Moment hierarchy for the mixed-field Ising model on a partly triangle-decorated Union Jack lattice, J = (1, 0.6, −1), g = 1, h = 2

Spins 1/2 with Pauli matrices X, Y, Z sit on the infinite Union Jack lattice with an extra site joined to both ends of each bond of one kind. Its 2D cell has four sites (A, B, C1, C2), and A(1,0) is A shifted by (1,0) cells. Each cell's ten bonds form three symmetry classes:
class 1, J₁ = 1: A–A(1,0), A–A(0,1) (original bonds, making a connected net)
class 2, J₂ = 0.6: A–C1, A–C1(0,1), A–C2, A–C2(−1,0) (making a connected net)
class 3, J₃ = −1: A–B, A–B(−1,0), A–B(0,−1), A–B(−1,−1) (original bonds, making a connected net)
H = Σ J ZᵢZⱼ − h Σ Xᵢ − g Σ Zᵢ counts each bond once, with g = 1 and h = 2. Bound the ground-state energy per site, e.

Bounds and proved ranges are rounded outwards (lower ends down, upper ends up). Gaps and percentages come from the printed numbers.

Let z₁, z₂, z₃ be the means of ⟨ZZ⟩ over each class, x(A), x(B), x(C) those of ⟨X⟩ over each letter's sites and m(A), m(B), m(C) those of ⟨Z⟩ over each letter's sites. Then e = 0.5 z₁ + 0.6 z₂ − z₃ − 0.5 x(A) − 0.5 x(B) − x(C) − 0.25 m(A) − 0.25 m(B) − 0.5 m(C). Squares give a first bound. Products are symmetrized, so that anticommuting strings cancel, and a string outside H is bounded by ±1.
Call A site 0 and A(1,0), A(−1,0), A(0,1), A(0,−1), C1, C2, C1(0,1), C2(−1,0), B, B(−1,0), B(0,−1), B(−1,−1) sites 1 to 12, with T₁ = Z₀Z₁+Z₀Z₂+Z₀Z₃+Z₀Z₄, T₂ = Z₀Z₅+Z₀Z₆+Z₀Z₇+Z₀Z₈, T₃ = Z₀Z₉+Z₀Z₁₀+Z₀Z₁₁+Z₀Z₁₂, T₄ = X₀ and T₅ = Z₀. For V = −1.18 − 0.1 T₁ + 0.05 T₃ + T₄ + 0.39 T₅,
  0 ≤ V² = 1.3924 + 0.236 T₁ − 0.118 T₃ − 2.36 T₄ − 0.9204 T₅ + 0.01 T₁² − 0.01 T₁T₃ − 0.2 T₁T₄ − 0.078 T₁T₅ + 0.0025 T₃² + 0.1 T₃T₄ + 0.039 T₃T₅ + T₄² + 0.78 T₄T₅ + 0.1521 T₅².
On average T₁ = 4z₁, T₃ = 4z₃, T₄ = x(A), T₅ = m(A), T₁² ≤ 16, T₁T₃ ≥ −8 + 8z₃, T₁T₄ = 0, T₁T₅ = 4m(A), T₃² ≤ 16, T₃T₄ = 0, T₃T₅ = 4m(B), T₄² = 1, T₄T₅ = 0 and T₅² = 1, so 0.944 z₁ − 0.552 z₃ − 2.36 x(A) − 1.2324 m(A) + 0.156 m(B) ≥ −2.8245.
Call B site 0 and A, A(1,0), A(0,1), A(1,1) sites 1 to 4, with T₁ = Z₀Z₁+Z₀Z₂+Z₀Z₃+Z₀Z₄, T₂ = X₀ and T₃ = Z₀. For V = −1.77 + 0.44 T₁ + T₂ + 0.57 T₃,
  0 ≤ V² = 3.1329 − 1.5576 T₁ − 3.54 T₂ − 2.0178 T₃ + 0.1936 T₁² + 0.88 T₁T₂ + 0.5016 T₁T₃ + T₂² + 1.14 T₂T₃ + 0.3249 T₃².
On average T₁ = 4z₃, T₂ = x(B), T₃ = m(B), T₁² ≤ 8 + 8z₁, T₁T₂ = 0, T₁T₃ = 4m(A), T₂² = 1, T₂T₃ = 0 and T₃² = 1, so 1.5488 z₁ − 6.2304 z₃ − 3.54 x(B) + 2.0064 m(A) − 2.0178 m(B) ≥ −6.0066.
Call C1 site 0 and A, A(0,−1) sites 1 to 2, with T₁ = Z₀Z₁+Z₀Z₂, T₂ = X₀ and T₃ = Z₀. For V = −1.09 − 0.3 T₁ + T₂ + 0.5 T₃,
  0 ≤ V² = 1.1881 + 0.654 T₁ − 2.18 T₂ − 1.09 T₃ + 0.09 T₁² − 0.6 T₁T₂ − 0.3 T₁T₃ + T₂² + T₂T₃ + 0.25 T₃².
On average T₁ = 2z₂, T₂ = x(C), T₃ = m(C), T₁² = 2 + 2z₁, T₁T₂ = 0, T₁T₃ = 2m(A), T₂² = 1, T₂T₃ = 0 and T₃² = 1, so 0.18 z₁ + 1.308 z₂ − 2.18 x(C) − 0.6 m(A) − 1.09 m(C) ≥ −2.6181.
Multiplying by 0.2095, 0.1412 and 0.4587 and adding gives e ≥ −2.64079 + R, with the remainder R = 0.00098 z₁ + 0.00003 z₂ − 0.00463 z₃ − 0.00558 x(A) − 0.00016 x(B) − 0.00004 x(C) + 0.00011 m(A) + 0.00224 m(B) − 0.00002 m(C) (rounded away from zero). Since z₁ ≥ −1, z₂ ≥ −1, z₃ ≤ 1, x(A) ≤ 1, x(B) ≤ 1, x(C) ≤ 1, m(A) ≥ −1, m(B) ≥ −1 and m(C) ≤ 1, R ≥ −0.01379. So e ≥ −2.6546.

Any state bounds e from above. These repeat a unit along the given cell vectors, perhaps with commuting or disjoint gates on top, so that interval arithmetic can evaluate them on the infinite lattice.
optimized unit | repeated by | e ≤
four unentangled spins | (1,0) (0,1) | −2.3669
four spins with 10 commuting gates exp(−iθSᶻSᶻ), one a bond, in local axes | (1,0) (0,1) | −2.4156
one 16-site cluster | (2,0) (1,−2) | −2.4011
one 16-site cluster joined by two 4-site gates | (2,0) (1,−2) | −2.4139

The matrix ⟨P†Q⟩ over any list of operators is positive semidefinite in every state. A ground state averaged over symmetries keeps its energy, so entries can be equated under translations and 8 point operations, and many vanish or coincide by spin symmetries and time reversal. Optimizing over the remaining entries, or moments, is a semidefinite program, whose dual certificate is verified in interval arithmetic. Lists are centred on A, B and C1, with 1 included, and reach is the sum of an operator's sites' distances from the centre, in bonds. For example, with A, A(1,0), C1, B as sites 0 to 3, the matrix's real part includes
P \ Q | Z₀ | Z₁ | Z₂ | Z₃ | iY₀
Z₀ | 1 | z₁ | z₂ | z₃ | x(A)
Z₁ | z₁ | 1 | ⟨Z₁Z₂⟩ | z₃ | 0
Z₂ | z₂ | ⟨Z₁Z₂⟩ | 1 | ⟨Z₂Z₃⟩ | 0
Z₃ | z₃ | z₃ | ⟨Z₂Z₃⟩ | 1 | 0
iY₀ | x(A) | 0 | 0 | 0 | 1

rung | operators added (how many at each centre) | moments | e ≥ | relative gap to −2.4156 | seconds
1 | X, Y, Z to reach 1 (39+15+9); H's own bond strings to reach 1 (12+4+2) | 104 | −2.4604 | 1.9% | <0.1
2 | X, Y, Z to reach 2 (123+99+63); H's own bond strings to reach 2 (24+8+3) | 429 | −2.4446 | 1.2% | 0.8
3 | other Pauli strings on bonds to reach 1 (96+32+16) | 1140 | −2.4309 | 0.63% | 3
4 | X, Y, Z to reach 3 (255+231+171); H's own bond strings to reach 3 (60+44+23); other Pauli strings on bonds to reach 2 (192+64+24) | 3901 | −2.4280 | 0.51% | 44

Starting from rung 3's −2.4309, each group of operators is either dropped or extended by one shell, and the extensions' gains were used to choose rung 4:
operators | e ≥ if dropped | next reach (how many) | moments | e ≥ if extended
X, Y, Z | −2.4488 | 3 (255+231+171) | 2308 | −2.4293
H's own bond strings | −2.4318 | 3 (60+44+23) | 1541 | −2.4304
other Pauli strings on bonds | −2.4446 | 2 (192+64+24) | 2159 | −2.4298
Dropping X, Y, Z costs most, 0.0179 or 117% of that rung's gap. Of the extensions that were run, that of X, Y, Z gains most, 0.0016 or 10% of that rung's gap.

Rung 4 raises the −2.6546 worked out above to −2.4280, with a separate certificate that isn't printed. So −2.4280 ≤ e ≤ −2.4156, which is 0.0487 to 0.0611 below the unentangled state's −2.3669. Minimizing and maximizing a mean under rung 3 and e ≤ −2.4156 bounds it too.
symmetry-averaged mean | rung 4, uncertified | best trial state | proved range
z₁ | 0.094 | 0.214 | −0.313 to 0.354
z₂ | 0.005 | 0.022 | −0.107 to 0.112
z₃ | 0.409 | 0.451 | not run
x(A) | 0.778 | 0.803 | not run
x(B) | 0.610 | 0.577 | not run
x(C) | 0.966 | 0.977 | not run
m(A) | 0.466 | 0.520 | not run
m(B) | 0.767 | 0.805 | not run
m(C) | 0.200 | 0.174 | 0.013 to 0.400
ZZ on A–C1(1,0) (2 steps) | 0.099 | not run | −0.007 to 0.191
ZZ on A–A(1,1) (2 steps) | 0.307 | not run | 0.134 to 0.512
ZZ on A–C1(1,−1) (3 steps) | 0.084 | not run | −0.046 to 0.199
ZZ on A–C1(2,0) (3 steps) | 0.092 | not run | not run
ZZ on A–C1(2,−1) (4 steps) | 0.088 | not run | not run

At other values of h, rung 3 and a state with commuting gates, its repeating unit and angles chosen afresh for each row, give these bounds, beside some of the rung's uncertified means:
h | e ≥ | e ≤ | relative gap | x(A) | x(B) | x(C) | ZZ on A–C1(1,0)
0.5 | −1.3583 | −1.3538 | 0.33% | 0.31 | 0.38 | 0.54 | 0.09
1 | −1.6600 | −1.6382 | 1.3% | 0.60 | 0.38 | 0.91 | 0.14
1.5 | −2.0295 | −2.0122 | 0.86% | 0.70 | 0.50 | 0.95 | 0.11
2.5 | −2.8569 | −2.8437 | 0.46% | 0.83 | 0.72 | 0.97 | 0.08
3 | −3.3016 | −3.2909 | 0.33% | 0.87 | 0.80 | 0.97 | 0.07
4 | −4.2284 | −4.2217 | 0.16% | 0.92 | 0.89 | 0.98 | 0.05